The mass polarization in the lowest ²P° level of Si¹¹⁺, from bounds on energies

Si¹¹⁺ has three electrons around a clamped point nucleus of charge Z = 14. In the continuum, H = Σᵢ(pᵢ²/2 − 14/rᵢ) + Σᵢ<ⱼ 1/rᵢⱼ hartree. The sector ²P° has spin 1/2, L = 1 and odd parity, with multiplets at E₁ ≤ E₂ ≤ …. Enclose the mean of A = Σᵢ<ⱼ pᵢ·pⱼ in the exact state at E₁.

Bounds, including those on the percentage change in the shift, are rounded outwards (lower ones down, upper ones up). Widths and that change come from the printed bounds.

Let E(s) be the lowest ²P° level of H + sA. Using the exact state as a trial function for it gives E(s) ≤ E₁ + s⟨A⟩. So an upper bound on E₁ and a lower bound on E(s) confine ⟨A⟩, from below if s > 0 and from above if s < 0. With 300 Gaussians exp(−Σ aᵢⱼ rᵢ·rⱼ) times one component of a vector u, with u linear in the rᵢ, projected on ²P°, E₁ ≤ −205.724697. That state has ⟨A⟩ = −9.427, which isn't a bound. A separate calculation gives E₁ ≥ −205.725 and E₂ ≥ −195.502.

With T the kinetic energy, (Σpᵢ)² ≥ 0 gives A ≥ −T, and Σ(pᵢ − pⱼ)² ≥ 0 gives A ≤ 2T. The virial theorem has ⟨T⟩ = −E₁, so for free −205.725 ≤ ⟨A⟩ ≤ 411.450.

Temple's inequality for H + sA needs a lower bound ρ on its second level. The kinetic energy T + sA is at least (1 − s)T for s > 0, and (1 − 2|s|)T for s < 0. By dilation, −195.502 divided by the same factor will do. It sinks to −205.724697 at s = 0.050 and s = −0.025, which limits the steps. We reoptimize the Gaussians for each s, and use the form of the inequality that weights the residual by inverse kinetic energy, in ball arithmetic. The sixth column is the width of E(s)'s enclosure divided by the size of s.
s | ρ | E(s) ≤ | E(s) ≥ | ⟨A⟩ | width per step | seconds
−0.01 | −199.492 | −205.637086 | −205.637791 | ≤ −8.690 | 0.071 | 14
−0.003 | −196.683 | −205.697015 | −205.697485 | ≤ −9.070 | 0.16 | 14
−0.001 | −195.894 | −205.715336 | −205.715762 | ≤ −8.935 | 0.43 | 14
−0.0003 | −195.620 | −205.721875 | −205.722282 | ≤ −8.05 | 1.4 | 16
0.0003 | −195.561 | −205.727531 | −205.727937 | ≥ −10.80 | 1.4 | 14
0.001 | −195.698 | −205.734191 | −205.734597 | ≥ −9.900 | 0.41 | 14
0.003 | −196.091 | −205.753577 | −205.754005 | ≥ −9.770 | 0.14 | 14
0.01 | −197.477 | −205.825618 | −205.826202 | ≥ −10.151 | 0.058 | 16

The best steps are 0.003 and −0.003, so −9.770 ≤ ⟨A⟩ ≤ −9.070, a width of 0.34% of the kinetic energy. At s = 0 the same inequality gives E₁ ≥ −205.725100, a width of only 4.0×10⁻⁴. The upper bounds at s = 0 and ±0.01 bend as −67s², so a step costs about 67|s| + 4.0×10⁻⁴/|s|. That is least at |s| = 0.0024, where the two sides add up to 0.65, against the actual 0.70.

To first order a nucleus of mass M shifts the level by ⟨(Σpᵢ)²⟩/2M = (−E₁ + ⟨A⟩)/M. With −205.725 ≤ E₁ ≤ −205.724697, the numerator lies in [195.95, 196.66]. In this level, 1s²2p at large Z, the momenta are proved to be opposed on average, which takes 4.40 to 4.75% from the shift that reduced masses alone would give.